Exact dimer ground states of a spin-½ chain with two dimers per cell

Each cell n ∈ ℤ has spins aₙ, bₙ, cₙ and dₙ of length ½ (ħ = 1), in that order. With Tₙ = aₙ + bₙ and Uₙ = cₙ + dₙ,

H = D + λV, D = Σₙ [0.5 Tₙ² + 0.5 Uₙ²], V = Σₙ [dₙ·Tₙ + aₙ₊₁·Tₙ + 2 bₙ·Uₙ].

Singlets on these dimers have energy 0. Bracket the range −λ₋ ≤ λ ≤ λ₊ in which no state is lower.

Bounds are rounded outwards (lower ones down, upper ones up), but values after ≈ are rounded to the nearest. Percentages come from the printed bounds.

If C is a spin, or a sum of spins, outside a dimer of total spin T, and has length at most ℓ, then −r T²/2 ≤ C·T ≤ ℓ T²/2, with r = 1 for ℓ = ½ and ℓ + 1 otherwise, the triplet being the worst case. H ≥ 0 as long as each dimer's term in D pays for its terms in λV.

For λ > 0, the terms of V, grouped by dimer, obey (dₙ + aₙ₊₁)·Tₙ ≥ −2 Tₙ²/2 and 2 bₙ·Uₙ ≥ −2 Uₙ²/2, so λ₊ ≥ 1/2.

Any state with ⟨λV⟩ < 0 wins once |λ| > ⟨D⟩/|⟨V⟩|. Trial states that gained little or nothing are left out. As a product state that repeats every two cells, couple a₁ with a₂ to a singlet, so that ⟨a₁·a₂⟩ = −3/4; likewise b₁ with d₁; likewise b₂ with d₂; point c₁, c₂ up. Per cell this has ⟨D⟩ = 3/2 and ⟨V⟩ = −21/8, so λ₊ ≤ 4/7 ≈ 0.5714. The best state of a finite run, with singlets elsewhere, gives λ₊ ≤ 0.5617 on a₁…d₂ (total spin 1), 0.5522 on a₁…b₃ (1) and 0.5509 on a₁…d₃ (1). Matrix-product states of bond dimension χ give λ₊ ≤ 1.4976/2.7487 ≤ 0.5449 (χ = 8) and 1.4554/2.6745 ≤ 0.5442 (χ = 16). Sharing each term among its copies in a cluster, equally or optimally, gives these lower bounds on λ₊:

best cluster tried of each length | equal shares | optimized | short of 0.5442 by | time
a₁…a₂ | 0.4999 | 0.4999 | 8.1% | 0.01 s
d₁…a₃ | 0.4999 | 0.4999 | 8.1% | 0.01 s
a₁…c₂ | 0.438 | 0.4999 | 8.1% | 0.02 s
b₁…a₃ | 0.4999 | 0.4999 | 8.1% | 0.04 s
a₁…a₃ | 0.4999 | 0.527 | 3.2% | 0.05 s
a₁…b₃ | 0.456 | 0.527 | 3.2% | 0.1 s
a₁…c₃ | 0.456 | 0.527 | 3.2% | 0.6 s
a₁…d₃ | 0.503 | 0.527 | 3.2% | 3 s

So 0.527 ≤ λ₊ ≤ 0.5442. The lower bound comes from the row a₁…a₃, and the upper from the state with χ = 16, by separate certificates that are not printed.

For λ < 0, the terms of −V, grouped by dimer, obey −(dₙ + aₙ₊₁)·Tₙ ≥ −Tₙ²/2 and −2 bₙ·Uₙ ≥ −Uₙ²/2, so λ₋ ≥ 1.

As a product state that repeats every cell, point a₁, b₁, c₁, d₁ up. Per cell this has ⟨D⟩ = 2 and ⟨V⟩ = 2, so λ₋ ≤ 1. So λ₋ = 1 exactly.